Building Bazley's bound for ¹A₁, ³A₁ and ³B₂ in BH₃⁶⁺ (triangle with a long tail, R = 1.25 bohr)

Two electrons move in the continuum around fixed nuclei: H(1), H(2) and H(3) form an equilateral triangle of side R, and B is a distance 2R beyond H(3), on the line from the triangle's centre, where R = 1.25. In atomic units Ĥ = h₁ + h₂ + 1/r₁₂, with h = −∇²/2 − 1/r_H(1) − 1/r_H(2) − 1/r_H(3) − 5/r_B. Energies omit the nuclear repulsion, 3·1/1.25 + 5/2.5 + 2·5/3.637 ≈ 7.150. The point group is C2v, with H(1) at (0, 0.63, −2.37), H(2) at (0, −0.63, −2.37), H(3) at (0, 0, −1.29) and B at (0, 0, 1.21). In each of the sectors ¹A₁ (totally symmetric), ³A₁ and ³B₂ (transforming like y), the levels are E₀ ≤ E₁ ≤ …, with each multiplet counted once. Which configurations carry the lower bound on E₀?

Bounds are rounded outwards (lower ones down, upper ones up), and M's diagonal is rounded up with a margin. Gaps and percentages come from the printed numbers.

The states of h below −1.91 are counted by the eigenvalues above 1 of its Birman–Schwinger kernel. Expanding that in 1540 Sturmians, with a bound on the rest, shows that eigenvalue number 19 is at most 0.957, so there are only 18: 9×a₁ + 4×b₂ + 4×b₁ + a₂. Gaussian orbitals |i⟩ approximate those, and 8×a₁ + 3×b₂ + 3×b₁ + a₂ more, marked °, allow for correlation. Bounds on their residuals prove h ≥ Σ eᵢ|i⟩⟨i| − 1.91(1 − P), where P projects on all 33. These are the main ones used below, with their radius about the centre of charge, their mean inverse distance from each kind of centre (which shows where they sit) and their e:

orbital | √⟨r²⟩ | ⟨1/r_H(1)⟩ | ⟨1/r_H(3)⟩ | ⟨1/r_B⟩ | e
1a₁ | 1.25 | 0.28 | 0.40 | 5.00 | −13.451
2a₁ | 1.18 | 0.40 | 0.68 | 1.07 | −4.363
1b₂ | 1.57 | 0.28 | 0.40 | 1.25 | −4.062
3a₁ | 2.0 | 0.24 | 0.32 | 1.27 | −3.919
4a₁ | 2.0 | 0.93 | 1.18 | 0.50 | −3.823
5a₁ | 2.2 | 0.81 | 0.84 | 0.52 | −2.781
2b₂ | 2.2 | 0.63 | 0.67 | 0.43 | −2.730
6a₁ | 2.4 | 0.33 | 0.45 | 0.53 | −2.315
3b₂ | 2.4 | 0.63 | 0.53 | 0.49 | −2.258
4b₂ | 2.9 | 0.23 | 0.30 | 0.58 | −2.108
9a₁ | 3.4 | 0.19 | 0.24 | 0.59 | −1.998
10a₁° | 1.9 | 0.37 | 0.50 | 1.03 | −1.399
5b₂° | 2.3 | 0.27 | 0.36 | 0.98 | −1.103
13a₁° | 2.6 | 0.27 | 0.52 | 1.07 | −0.735
16a₁° | 1.3 | 0.28 | 0.42 | 3.83 | 5.422
7b₂° | 1.4 | 0.27 | 0.40 | 3.54 | 5.989
17a₁° | 1.4 | 0.27 | 0.39 | 7.90 | 9.389

Without repulsion a configuration has its bare energy, the sum of its e. A state with an electron outside P is only known to lie above −13.451 − 1.91 = −15.361, a ceiling on every bound from these orbitals. Bazley's projection restores part of the repulsion: by Cauchy–Schwarz, 1/r₁₂ is at least the operator that is (Q r₁₂ Q)⁻¹ on a set Q of configurations and 0 elsewhere, so that replacement lowers every level. A bound is set either by an eigenvalue of the matrix inside Q or by something left outside. Q starts from the lowest configuration. Each later step adds the lowest one outside if that holds the bound down, and otherwise the one that gains most at that step. The first few give a certificate: with their bare energies D on a diagonal and a rounded matrix M ≥ Q r₁₂ Q, completing squares in D + M⁻¹ − x leaves as many negative ones as there are eigenvalues below x. That is done with the exact M⁻¹ and shown rounded, without terms under 0.0005, and rounding M and x can leave it a little below the table's row for the same configurations. The conclusions use each table's last row, and not these short certificates.

¹A₁ has 17·18/2 (a₁⊗a₁) + 7·8/2 (b₂⊗b₂) + 7·8/2 (b₁⊗b₁) + 2·3/2 (a₂⊗a₂) = 212 configurations. From above, 64 correlated Gaussians give −23.9318, which leaves 2.9702 to recover from bare (1a₁)².

added to Q | its bare energy | bound set by | E₀ ≥ | recovered
(1a₁)² | −13.451 − 13.451 = −26.902 | Q's matrix | −24.617 | 76.9%
1a₁ 17a₁° | −13.451 + 9.389 = −4.062 | Q's matrix | −24.560 | 78.8%
1a₁ 3a₁ | −13.451 − 3.919 = −17.370 | Q's matrix | −24.508 | 80.6%
1a₁ 13a₁° | −13.451 − 0.735 = −14.186 | Q's matrix | −24.474 | 81.7%
1a₁ 9a₁ | −13.451 − 1.998 = −15.449 | Q's matrix | −24.438 | 83.0%
1a₁ 2a₁ | −13.451 − 4.363 = −17.814 | Q's matrix | −24.417 | 83.7%
1a₁ 6a₁ | −13.451 − 2.315 = −15.766 | Q's matrix | −24.403 | 84.1%
all 212 |  | Q's matrix | −24.130 | 93.3%

For the first three, with x = −24.518:

rows of M | rows of M⁻¹, to four decimals | diagonal of D + M⁻¹ − x
0.439  −0.076  −0.096 | 2.3984  0.3998  0.2346 | 0.0144
−0.076  0.504  −0.082 | 0.3998  2.0747  0.1860 | 22.5307
−0.096  −0.082  1.121 | 0.2346  0.1860  0.9258 | 8.0738

The quadratic form is about 22.531(v₂ + 0.018v₁ + 0.008v₃)² + 8.072(v₃ + 0.029v₁)² + 0.0007v₁². Outside Q nothing is below 1a₁ 2a₁ at −17.814, so E₀ ≥ −24.518, against the table's −24.508.

³A₁ has 17·16/2 (a₁⊗a₁) + 7·6/2 (b₂⊗b₂) + 7·6/2 (b₁⊗b₁) + 2·1/2 (a₂⊗a₂) = 179 configurations. From above, 256 correlated Gaussians give −17.1093, which leaves 0.7047 to recover from bare 1a₁ 2a₁.

added to Q | its bare energy | bound set by | E₀ ≥ | recovered
1a₁ 2a₁ | −13.451 − 4.363 = −17.814 | 1a₁ 3a₁ | −17.370 | 63.0%
1a₁ 3a₁ | −13.451 − 3.919 = −17.370 | 1a₁ 4a₁ | −17.274 | 76.6%
1a₁ 4a₁ | −13.451 − 3.823 = −17.274 | Q's matrix | −17.135 | 96.4%
1a₁ 6a₁ | −13.451 − 2.315 = −15.766 | Q's matrix | −17.131 | 96.9%
1a₁ 10a₁° | −13.451 − 1.399 = −14.850 | Q's matrix | −17.126 | 97.6%
1a₁ 16a₁° | −13.451 + 5.422 = −8.029 | Q's matrix | −17.124 | 97.9%
2a₁ 3a₁ | −4.363 − 3.919 = −8.282 | Q's matrix | −17.123 | 98.1%
all 179 |  | Q's matrix | −17.114 | 99.3%

For the first four, with x = −17.131:

rows of M | rows of M⁻¹, to four decimals | diagonal of D + M⁻¹ − x
1.395  −0.077  −0.577  −0.218 | 0.7986  0.0514  0.1649  0.0689 | 0.1156
−0.077  1.156  −0.031  0.104 | 0.0514  0.8719  0.0199  −0.0317 | 0.6329
−0.577  −0.031  2.813  −0.020 | 0.1649  0.0199  0.3896  0.0167 | 0.2466
−0.218  0.104  −0.020  2.497 | 0.0689  −0.0317  0.0167  0.4079 | 1.7729

The quadratic form is about 1.773(v₄ + 0.039v₁ − 0.018v₂ + 0.009v₃)² + 0.632(v₂ + 0.083v₁ + 0.032v₃)² + 0.246(v₃ + 0.661v₁)² + 0.0011v₁². Outside Q nothing is below 1a₁ 5a₁ at −16.232, so E₀ ≥ −17.131. Ignoring everything outside Q, 1a₁ 2a₁ alone, with its own ⟨r₁₂⟩, would give the false −17.814 + 1/1.394 ≈ −17.097. Using only M's diagonal would give −17.097, which is 0.0123 above the upper bound.

³B₂ has 17·7 (a₁⊗b₂) + 7·2 (b₁⊗a₂) = 133 configurations. From above, 256 correlated Gaussians give −16.4614, which leaves 1.0516 to recover from bare 1a₁ 1b₂.

added to Q | its bare energy | bound set by | E₀ ≥ | recovered
1a₁ 1b₂ | −13.451 − 4.062 = −17.513 | Q's matrix | −16.584 | 88.3%
1a₁ 4b₂ | −13.451 − 2.108 = −15.559 | Q's matrix | −16.565 | 90.1%
1a₁ 5b₂° | −13.451 − 1.103 = −14.554 | Q's matrix | −16.541 | 92.4%
1a₁ 7b₂° | −13.451 + 5.989 = −7.462 | Q's matrix | −16.533 | 93.2%
1a₁ 3b₂ | −13.451 − 2.258 = −15.709 | Q's matrix | −16.525 | 94.0%
1a₁ 2b₂ | −13.451 − 2.730 = −16.181 | Q's matrix | −16.516 | 94.8%
1b₂ 3a₁ | −4.062 − 3.919 = −7.981 | Q's matrix | −16.512 | 95.2%
all 133 |  | Q's matrix | −16.471 | 99.1%

For the first three, with x = −16.543:

rows of M | rows of M⁻¹, to four decimals | diagonal of D + M⁻¹ − x
1.077  −0.261  −0.196 | 0.9950  0.1539  0.1602 | 0.0250
−0.261  2.266  −0.556 | 0.1539  0.5024  0.1768 | 1.4864
−0.196  −0.556  1.751 | 0.1602  0.1768  0.6452 | 2.6342

The quadratic form is about 2.634(v₃ + 0.061v₁ + 0.067v₂)² + 1.475(v₂ + 0.097v₁)² + 0.0013v₁². Outside Q nothing is below 1a₁ 2b₂ at −16.181, so E₀ ≥ −16.543, against the table's −16.541.

Taking out of the full Q every configuration with an orbital of one symmetry lowers the bounds by:

orbitals | ¹A₁ | ³A₁ | ³B₂
a₁ | 2.772 (to bare (1a₁)²) | 0.700 (to bare 1a₁ 2a₁) | 1.042 (to bare 1a₁ 1b₂)
b₂ | 0.047 | 0.001 | 1.042 (to bare 1a₁ 1b₂)
b₁ | 0.047 | 0.001 | 0.006
a₂ | 0.001 | under 0.001 | 0.006

The full bounds took 42 s. In the vector that attains each (uncertified), the slack comes from the projected repulsion and from replacing h by e. Those two parts reach from the unrounded bound up to that vector's own true energy, and so need not add up to the gap to the Gaussians' upper bound. That gap is also given relative to the ionization energy (the ion's ground energy, from a separate trial function, less this level's upper bound: −13.450 + 23.931 = 10.481 for ¹A₁, −13.450 + 17.109 = 3.659 for ³A₁, −13.450 + 16.461 = 3.011 for ³B₂).

sector | leading weights | true − projected repulsion | ⟨h₁ + h₂⟩ − bare | gap
¹A₁ | (1a₁)² 0.992, 1a₁ 3a₁ 0.0022, 1a₁ 2a₁ 0.0015 | 2.8804 − 2.6753 = 0.2051 | 0.0073 | 0.1982 (1.9%)
³A₁ | 1a₁ 2a₁ 0.622, 1a₁ 4a₁ 0.373, 1a₁ 3a₁ 0.0024 | 0.4942 − 0.4928 = 0.0014 | 0.0031 | 0.0047 (0.13%)
³B₂ | 1a₁ 1b₂ 0.957, 1a₁ 2b₂ 0.018, 1a₁ 4b₂ 0.013 | 0.9684 − 0.9606 = 0.0078 | 0.0071 | 0.0096 (0.32%)